A ladder of bounds on the lowest ¹A₁, ³B₂ and ³A₁ levels of two electrons on charges 1/2, 1 and 1/2 (isosceles triangle with apex angle 90°, R = 2 bohr)

Two electrons move in the continuum around fixed point charges: X(1) and X(3) are each a distance R from X(2), at an angle of 90°, where R = 2. In atomic units Ĥ = h₁ + h₂ + 1/r₁₂, with h = −∇²/2 − (1/2)/r_X(1) − 1/r_X(2) − (1/2)/r_X(3). Energies omit the Coulomb energy among the centres, 2·(1/2)/2 + (1/4)/2.828 ≈ 0.588. The point group is C2v, with X(1) at (0, 1.41, −0.71), X(2) at (0, 0, 0.71) and X(3) at (0, −1.41, −0.71). In each of the sectors ¹A₁ (totally symmetric), ³B₂ (transforming like y) and ³A₁, the levels are E₀ ≤ E₁ ≤ …, with each multiplet counted once. Enclose E₀.

Bounds are rounded outwards (lower ones and ρ down, upper ones up). Percentage gaps come from the printed numbers.

The simplest bound unites the centres. With the hydrogen-like g_A = −∇²/2 − 2/r_A, h = (1/4)g_X(1) + (1/2)g_X(2) + (1/4)g_X(3), so dropping the repulsion and filling each g's shells gives at least −4 for singlets (1s²) and −2.5 for triplets (1s 2s). The states of h below −0.096 are counted by the eigenvalues above 1 of its Birman–Schwinger kernel. Expanding that in 1518 Sturmians, with a bound on the rest, shows that eigenvalue number 31 is at most 0.931, so there are only 30: 13×a₁ + 7×b₂ + 7×b₁ + 3×a₂. Gaussian orbitals |i⟩ approximate those, and 5×a₁ + 3×b₂ + a₂ + 2×b₁ more allow for correlation. Bounds on their residuals prove h ≥ Σ eᵢ|i⟩⟨i| − 0.096(1 − P), where P projects on all 41. These are the main ones used below, with their radius about the centre of charge, their mean inverse distance from each kind of centre (which shows where they sit) and their e:

orbital | √⟨r²⟩ | ⟨1/r_X(1)⟩ | ⟨1/r_X(2)⟩ | e
1a₁ | 1.61 | 0.55 | 1.02 | −1.0100
1b₂ | 2.84 | 0.52 | 0.43 | −0.5096
2a₁ | 2.86 | 0.45 | 0.51 | −0.4938
3a₁ | 4.6 | 0.26 | 0.35 | −0.3483
4a₁ | 5.6 | 0.25 | 0.23 | −0.2349
2b₂ | 5.5 | 0.24 | 0.24 | −0.2327
3b₂ | 6.8 | 0.21 | 0.20 | −0.2179
5a₁ | 6.4 | 0.20 | 0.21 | −0.2158
4b₂ | 11 | 0.13 | 0.13 | −0.1295

¹A₁ has 18·19/2 (a₁⊗a₁) + 10·11/2 (b₂⊗b₂) + 9·10/2 (b₁⊗b₁) + 4·5/2 (a₂⊗a₂) = 281 configurations. ³B₂ has 18·10 (a₁⊗b₂) + 9·4 (b₁⊗a₂) = 216 configurations. ³A₁ has 18·17/2 (a₁⊗a₁) + 10·9/2 (b₂⊗b₂) + 9·8/2 (b₁⊗b₁) + 4·3/2 (a₂⊗a₂) = 240 configurations. Without repulsion a configuration has its bare energy, the sum of its e. A state with an electron outside P is only known to lie above −1.0100 − 0.096 = −1.1060, a ceiling on every bound from these orbitals. Bazley's projection restores part of the repulsion: by Cauchy–Schwarz, 1/r₁₂ is at least the operator that is (Q r₁₂ Q)⁻¹ on a set Q of configurations and 0 elsewhere, so that replacement lowers every level.

Alone in Q, a configuration is lifted by 1/⟨r₁₂⟩, which is less than its true ⟨1/r₁₂⟩, while the others stay at their bare energies. The lowest few are:

sector | configuration | bare | ⟨r₁₂⟩ | bare + 1/⟨r₁₂⟩ | ⟨1/r₁₂⟩
¹A₁ | (1a₁)² | −1.0100 − 1.0100 = −2.0200 | 2.012 | −1.52 | 0.662
¹A₁ | 1a₁ 2a₁ | −1.0100 − 0.4938 = −1.5038 | 2.795 | −1.15 | 0.497
¹A₁ | 1a₁ 3a₁ | −1.0100 − 0.3483 = −1.3583 | 4.336 | −1.13 | 0.324
¹A₁ | 1a₁ 4a₁ | −1.0100 − 0.2349 = −1.2449 | 5.471 | −1.06 | 0.235
³B₂ | 1a₁ 1b₂ | −1.0100 − 0.5096 = −1.5196 | 3.307 | −1.22 | 0.353
³B₂ | 1a₁ 2b₂ | −1.0100 − 0.2327 = −1.2427 | 5.233 | −1.05 | 0.227
³B₂ | 1a₁ 3b₂ | −1.0100 − 0.2179 = −1.2279 | 6.639 | −1.08 | 0.184
³B₂ | 1a₁ 4b₂ | −1.0100 − 0.1295 = −1.1395 | 10.27 | −1.04 | 0.127
³A₁ | 1a₁ 2a₁ | −1.0100 − 0.4938 = −1.5038 | 3.331 | −1.20 | 0.351
³A₁ | 1a₁ 3a₁ | −1.0100 − 0.3483 = −1.3583 | 4.451 | −1.13 | 0.263
³A₁ | 1a₁ 4a₁ | −1.0100 − 0.2349 = −1.2449 | 5.497 | −1.06 | 0.220
³A₁ | 1a₁ 5a₁ | −1.0100 − 0.2158 = −1.2258 | 6.191 | −1.06 | 0.196

With Q made of all configurations of the lowest orbitals (21 s in all), each sector's first two levels are bounded as follows:

orbitals | size of Q in ¹A₁ | E₀ ≥ | E₁ ≥ | size of Q in ³B₂ | E₀ ≥ | E₁ ≥ | size of Q in ³A₁ | E₀ ≥ | E₁ ≥
1 | 1 | −1.5230 | −1.5038 | 0 | −1.5196 | −1.2427 | 0 | −1.5038 | −1.3583
2 | 2 | −1.5195 | −1.5038 | 1 | −1.2427 | −1.2279 | 0 | −1.5038 | −1.3583
3 | 4 | −1.5157 | −1.3583 | 2 | −1.2427 | −1.2279 | 1 | −1.3583 | −1.2449
4 | 5 | −1.5141 | −1.3583 | 2 | −1.2427 | −1.2279 | 1 | −1.3583 | −1.2449
6 | 12 | −1.5080 | −1.2258 | 4 | −1.2427 | −1.2279 | 6 | −1.2258 | −1.2241
9 | 18 | −1.5072 | −1.2258 | 13 | −1.2121 | −1.1395 | 9 | −1.2258 | −1.2241
13 | 34 | −1.5058 | −1.1838 | 21 | −1.2119 | −1.1395 | 21 | −1.2017 | −1.1838
30 | 153 | −1.5028 | −1.1476 | 112 | −1.2104 | ceiling | 123 | −1.2003 | −1.1346
35 | 203 | −1.4987 | −1.1457 | 163 | −1.2073 | ceiling | 168 | −1.1981 | −1.1339
41 | 281 | −1.4812 | −1.1411 | 216 | −1.2027 | ceiling | 240 | −1.1931 | −1.1320

For a normalized ψ of K symmetrized correlated Gaussians, λ = ⟨Ĥ⟩ is an upper bound and r = (Ĥ − λ)ψ is the residual. If λ < ρ ≤ E₁, then (Ĥ − E₀)(Ĥ − ρ) ≥ 0, which gives Temple's E₀ ≥ λ − ‖r‖²/(ρ − λ). Even with half its kinetic energy, h is certified to stay above −1.54. So with T the electrons' kinetic energy and any s > 0, Ĥ + c ≥ (T + s)/2 for c = 3.08 + s/2. Dividing the product by Ĥ + c discounts the residual's short wavelengths, and gives the weighted bound E₀ ≥ λ − μ(ρ + c)/(ρ − λ) for a certified μ ≥ 2⟨r|(T + s)⁻¹|r⟩. Both norms are rounded up far enough to cover the rounding of λ.

¹A₁ has ρ = −1.142, s = 1 and c = 3.58:

K | λ | ‖r‖² | μ | Temple's bound | weighted bound | seconds
4 | −1.447 | 0.401 | 0.0356 | −2.77 | −1.732 | 0.3
8 | −1.4614 | 0.192 | 0.00759 | −2.063 | −1.5194 | 0.5
16 | −1.4645 | 0.115 | 0.00165 | −1.822 | −1.4770 | 1.2
32 | −1.46515 | 0.0440 | 0.000254 | −1.602 | −1.46707 | 2.5
64 | −1.465252 | 0.0188 | 2.55×10⁻⁵ | −1.5235 | −1.465445 | 6.5
128 | −1.4652608 | 0.00877 | 2.60×10⁻⁶ | −1.4924 | −1.4652805 | 21
256 | −1.46526168 | 0.00401 | 3.32×10⁻⁷ | −1.4777 | −1.46526419 | 83

In the last row ρ − λ = 0.32326168, so the weighted bound subtracts 3.32×10⁻⁷·2.438/0.32326168 ≤ 0.00000251.

³B₂ has ρ = −1.106, s = 1 and c = 3.58:

K | λ | ‖r‖² | μ | Temple's bound | weighted bound | seconds
4 | −1.185 | 0.227 | 0.0226 | −4.06 | −1.893 | 0.3
8 | −1.1948 | 0.158 | 0.00906 | −2.98 | −1.4473 | 0.6
16 | −1.1989 | 0.0934 | 0.00242 | −2.21 | −1.2634 | 1.2
32 | −1.19990 | 0.0486 | 0.000341 | −1.718 | −1.20889 | 2.4
64 | −1.20003 | 0.0164 | 3.84×10⁻⁵ | −1.375 | −1.20105 | 6.2
128 | −1.200046 | 0.00857 | 6.36×10⁻⁶ | −1.2912 | −1.200214 | 20
256 | −1.2000487 | 0.00409 | 9.84×10⁻⁷ | −1.2436 | −1.2000746 | 75

In the last row ρ − λ = 0.0940487, so the weighted bound subtracts 9.84×10⁻⁷·2.474/0.0940487 ≤ 0.0000259.

³A₁ has ρ = −1.132, s = 1 and c = 3.58:

K | λ | ‖r‖² | μ | Temple's bound | weighted bound | seconds
4 | −1.165 | 0.266 | 0.0306 | −9.23 | −3.435 | 0.3
8 | −1.182 | 0.231 | 0.0138 | −5.81 | −1.858 | 0.6
16 | −1.1884 | 0.142 | 0.00425 | −3.71 | −1.3729 | 1.4
32 | −1.1902 | 0.0660 | 0.000740 | −2.33 | −1.2214 | 3.2
64 | −1.19050 | 0.0310 | 0.000110 | −1.721 | −1.19511 | 7.4
128 | −1.190544 | 0.0133 | 1.25×10⁻⁵ | −1.418 | −1.191067 | 21
256 | −1.1905491 | 0.00513 | 1.82×10⁻⁶ | −1.2782 | −1.1906252 | 76

In the last row ρ − λ = 0.0585491, so the weighted bound subtracts 1.82×10⁻⁶·2.448/0.0585491 ≤ 0.0000761.

Here are the lower bounds together. In brackets is each one's gap to the best upper bound, relative to the ionization energy (the ion's ground energy, from a separate trial function, less this level's upper bound: −1.010 + 1.465 = 0.455 for ¹A₁, −1.010 + 1.200 = 0.190 for ³B₂, −1.010 + 1.190 = 0.180 for ³A₁).

method | ¹A₁ | ³B₂ | ³A₁
united centres | −4 (557%) | −2.5 (684%) | −2.5 (727%)
bare | −2.0200 (122%) | −1.5196 (168%) | −1.5038 (174%)
Bazley, one configuration | −1.5230 (13%) | −1.2427 (22%) | −1.3583 (93%)
Bazley, 41 orbitals | −1.4812 (3.5%) | −1.2027 (1.4%) | −1.1931 (1.4%)
Temple | −1.4777 (2.7%) | −1.2436 (23%) | −1.2782 (49%)
weighted | −1.46526419 (0.00055%) | −1.2000746 (0.014%) | −1.1906252 (0.042%)
E₀ ∈ | [−1.46526419, −1.46526168] | [−1.2000746, −1.2000487] | [−1.1906252, −1.1905491]

³B₂ − ¹A₁ is in [0.26518708, 0.26521549], and the first row whose bound on ³B₂ proves that order is "Bazley, one configuration". ³A₁ − ¹A₁ is in [0.27463648, 0.27471509], and the first row whose bound on ³A₁ proves that order is "Bazley, one configuration". Adding at most 0.589 for the centres puts ¹A₁ below −0.876, at least 0.251 below separated centres with one 1s electron on a charge 1 and one 1s electron on a charge 1/2 (−1/2 − 1/8 = −0.625), which is not the only way to break up. Adding at least 0.588 for the centres puts ³B₂ above −0.613, at least 0.012 above separated centres with one 1s electron on a charge 1 and one 1s electron on a charge 1/2. The lowest triplet is ³B₂, as the same methods give ³A₁ ≥ −1.1906252, ³B₁ ≥ −1.1408 and at least −1.1060 in every other sector. The last trial functions have these means, which are not bounds (Σ runs over the electrons, and equivalent centres are averaged):

state | kinetic energy | r₁₂ | 1/r₁₂ | Σ1/r_X(1) | Σ1/r_X(2)
¹A₁ | 0.773 | 2.73 | 0.461 | 1.060 | 1.640
³B₂ | 0.775 | 4.15 | 0.283 | 0.960 | 1.298
³A₁ | 0.789 | 4.40 | 0.269 | 0.884 | 1.364